Barta bounds for the 3dδ level of OH⁸⁺ at R = 1

An electron in ℝ³ has H = −½Δ − 8/r_A − 1/r_B in atomic units, with A and B fixed 1 apart. With ξ = r_A+r_B and η = r_B−r_A, 3dδ is ρ²e^(2iφ)f(ξ)g(η), in cylindrical ρ and φ, where f has no node and g has no node. We enclose its energy E without any integral.

Bounds are rounded outwards (lower ones down, upper ones up). Gaps come from the printed bounds.

The atomic ψ = ρ²e^(2iφ)exp(−(8/3)r_A) has Hψ/ψ = −32/9 − 1/r_B, which has no floor. With both cusps, ρ²e^(2iφ)exp(−(8/3)r_A − (1/3)r_B) has Hψ/ψ = −65/18 − (8/9)cos θ, where AB subtends θ at the electron, so −9/2 ≤ E ≤ −49/18.

For E = −2p², 2r_Ar_B(H−E) acts on fg as the sum of
X = −(ξ²−1)∂² − 6ξ∂ + p²(ξ²−1) − 9ξ and Y = −(1−η²)∂² + 6η∂ + p²(1−η²) − 7η.
X's lowest eigenvalue α and Y's lowest β grow with p and cancel at 3dδ, so α + β ≥ 0 at some p proves E ≥ −2p². By Barta's inequality they lie within the ranges of Xf/f and Yg/g for positive trial functions.

From below, take p = 1.465, t = (ξ−1)/(ξ+1) in [0,1), and f = (ξ+1)^(0.08) e^(−1.465ξ)h(t). Then Xf/f has the term (2.93×3.08 − 9)ξ ≥ 0.0244, and the rest is −0.4744 − 0.1664t − [t(1−t)²h″ + (3 − 7.7t − 1.16t²)h′]/h. Put h = exp(∫v dt) with v = 0.02. That makes the rest
−0.5344 − 0.0128t + 0.024t² − 0.0004t³,
whose turning and end values are −0.5344 at t = 0, −0.5361 at 0.27 and −0.5236 at 1. Adding the ξ term's 0.0244, α ≥ −0.512.
Put g = exp(∫v dη) with v = 1.18 + 0.11η. Then Yg/g = 2.1462 − 7η − 2.1462η² − (1−η²)(1.5024 + 0.2596η + 0.0121η²) + 6η(1.18 + 0.11η)
= 0.6438 − 0.1796η + 0.0041η² + 0.2596η³ + 0.0121η⁴,
whose turning and end values are 0.5800 at η = −1, 0.7030 at −0.49, 0.5879 at 0.47 and 0.7400 at 1. So β ≥ 0.580, α + β ≥ 0.068, and E ≥ −2(1.465)² ≥ −4.293. Here and below, coefficients are shown rounded, but each step and value uses the exact ones.

From above, take p = 1.45, and f = (ξ+1)^(0.1) e^(−1.45ξ)h(t). Then Xf/f has the term (2.9×3.1 − 9)ξ ≤ −0.01, and the rest is −0.59 − 0.21t − [t(1−t)²h″ + (3 − 7.6t − 1.2t²)h′]/h. Put h = exp(∫v dt) with v = 0.02. That makes the rest
−0.65 − 0.0584t + 0.0248t² − 0.0004t³,
which runs from −0.6500 at t = 0 to −0.6840 at 1. Adding the ξ term's −0.01, α ≤ −0.660.
Put g = exp(∫v dη) with v = 1.2 + 0.06η. Then Yg/g = 2.1025 − 7η − 2.1025η² − (1−η²)(1.5 + 0.144η + 0.0036η²) + 6η(1.2 + 0.06η)
= 0.6025 + 0.056η − 0.2461η² + 0.144η³ + 0.0036η⁴,
whose turning and end values are 0.1600 at η = −1, 0.6059 at 0.13, 0.5599 at 0.97 and 0.5600 at 1. So β ≤ 0.606, α + β ≤ −0.054, and E ≤ −2(1.45)² ≤ −4.205.

At p = 1.465, α's floor −0.512 becomes −0.62 without the coefficient 0.02. At p = 1.465, β's floor 0.580 becomes −6.34 without the coefficient 1.18 and −0.08 without the coefficient 0.11. Without (ξ+1)^(0.08), Xf/f would fall like −0.21ξ and give no bound.

Tuning p and the polynomials in the two exponents, of the listed degrees in t and η, gives these bounds on E. It starts from a fit to the finite-difference results below. The slack is how far the floors lie under α and β at the true p.
degrees | lower | upper | gap/(−E) | slack under α, β | time
0, 0 | −9.63 | −2.10 | 177% | 0.1, 8 | 3 ms
0, 1 | −4.51 | −4.18 | 7.8% | 0.1, 0.6 | 20 ms
1, 2 | −4.254 | −4.235 | 0.45% | 0.0004, 0.03 | 60 ms
1, 3 | −4.2441 | −4.2401 | 0.094% | 0.0004, 0.004 | 60 ms
2, 4 | −4.24251 | −4.24239 | 0.0028% | 1×10⁻⁵, 0.0002 | 80 ms
3, 6 | −4.24244114 | −4.24244046 | 1.6×10⁻⁵% | <10⁻⁶, <10⁻⁶ | 0.1 s

Finite differences, uncertified, give E ≈ −4.24244 and α = −β ≈ −0.5998. At degree 2, the best Yg/g touches its floor at −1.00 (weight 0.09) and 0.43 (weight 0.91), the weights being the Lagrange multipliers of the search for the highest floor. As a distribution these have ⟨η⟩ = 0.30 and ⟨η²⟩ = 0.26, against the true 0.32 and 0.21.